Extinction rate of a population with double branching, hopping and gap filling

Each site of an infinite chain is empty (0) or holds a particle (1). Strings of adjacent sites change as follows:
1 → 0 at rate 1
010 → 111 at rate 1
10 → 01 and 01 → 10 at rate 0.25 each
101 → 111 at rate 0.5
Bound the gap α above the empty state: the supremum of the rates at which the mean particle number decays exponentially from every finite start.

Bounds are rounded outwards (lower ones down, upper ones up). The percentage width comes from the printed bounds.

Let [w] count the occurrences of a pattern w, with * for any site, and let a prime denote the expected rate of change. Empty sites can be eliminated, as in [10] = [1] − [11]. Then
[1]′ = [1] − 4[11] + 0.5[1*1] + 1.5[111]
[11]′ = 2[1] − 6.5[11] + 3.5[1*1] − [111] − [1*11] − [11*1] + 2[1111]
[1*1]′ = [1] − 1.5[11] − 3[1*1] + [111] + 2.5[1**1] − 0.5[1*11] − 0.5[11*1] − [1111] − [1**11] + [1*111] − [11**1] + [111*1]
[111]′ = [1] − 2[11] + 2.5[1*1] − 5[111] + 0.75[1*11] + 0.75[11*1] − [1111] − 2[11*11] + 2[11111]

Lower bounds. These equations need not close. It is enough to find a combination F, at least a multiple of the particle number, with F′ ≤ −γF in every finite configuration; then α ≥ γ.
- F = [1] has F′ = [1] − 4[11] + 0.5[1*1] + 1.5[111]. On the configurations 1, 11, 101, 111, 1001, 1011, 1101, 1111, −F′/F is −1.00, 1.00, −1.25, 1.00, −1.00, 0.17, 0.17, 1.00. In general −F′ + 1.5F = 2.5[11] + 0.5[001] + 2[011] ≥ 0, which does not show decay.
- F = 2[1] − [11] = [1] + [01] has F′ = −1.5[11] − 2.5[1*1] + 4[111] + [1*11] + [11*1] − 2[1111]. On the configurations 1, 11, 101, 111, 1001, 1011, 1101, 1111, −F′/F is 0, 0.50, 0.63, 0.38, 0, 0.60, 0.60, 0.30. In general −F′ = 0.5[011] + 1.5[101] + [0011] + [0101] ≥ 0, which does not show decay.
- F = 100[1] − 69[11] − 10[1*1] + 23[111] = 44[1] + 33[01] + 10[001] + 13[010] has F′ = −25[1] + 17.5[11] − 104[1*1] + 94[111] − 25[1**1] + 91.25[1*11] + 91.25[11*1] − 151[1111] + 10[1**11] − 10[1*111] + 10[11**1] − 46[11*11] − 10[111*1] + 46[11111]. On the configurations 1, 11, 101, 111, 1001, 1011, 1101, 1111, −F′/F is 0.25, 0.25, 0.81, 0.29, 0.38, 0.43, 0.43, 0.28. In general −F′ − 0.24F = 0.44[1] + 0.08[01] + 0.48[010] + 40.25[0101] + 6.5[0111] + 5.1[1001] + 40.15[1010] + 0.1[00011] + 10[01001] + 26[01010] + 9.9[10010] ≥ 0, so α ≥ 0.24.

Upper bounds. Ending the process once its particles span more than 3 sites only speeds the decay. The shapes 1, 11, 101, 111 then have the generator G = [[−2,0,0,1], [2,−2.5,0.5,0], [2,0.5,−5.5,0.5], [0,2,1,−3.5]]. The vector f = (9, 12, 6, 11) has −Gf = (7, 9, 3.5, 8.5) ≤ 0.778f, so α ≤ 0.778. Widths 2, 4, 6, 9, 12 with f optimized give 2.00, 0.542, 0.405, 0.356, 0.3455 (the last in 5 s).

An F with F′ ≥ −γF likewise gives α ≤ γ. Linear programs over the patterns up to each length, verified in integers, give:
length | α ≥ | α ≤ | seconds
1 | fails (≈ −1.5) | 1.00 | 0.2
2 | none | 0.688 | 0.2
3 | 0.249 | 0.527 | 0.2
4 | 0.318 | 0.431 | 0.3
5 | 0.3363 | 0.387 | 0.4
6 | 0.3412 | 0.366 | 0.9
8 | 0.3424 | 0.3501 | 14

So 0.3424 ≤ α ≤ 0.3455, a width of 0.90% of the upper bound. Of the lengths tried, 3 is the first to prove exponential extinction.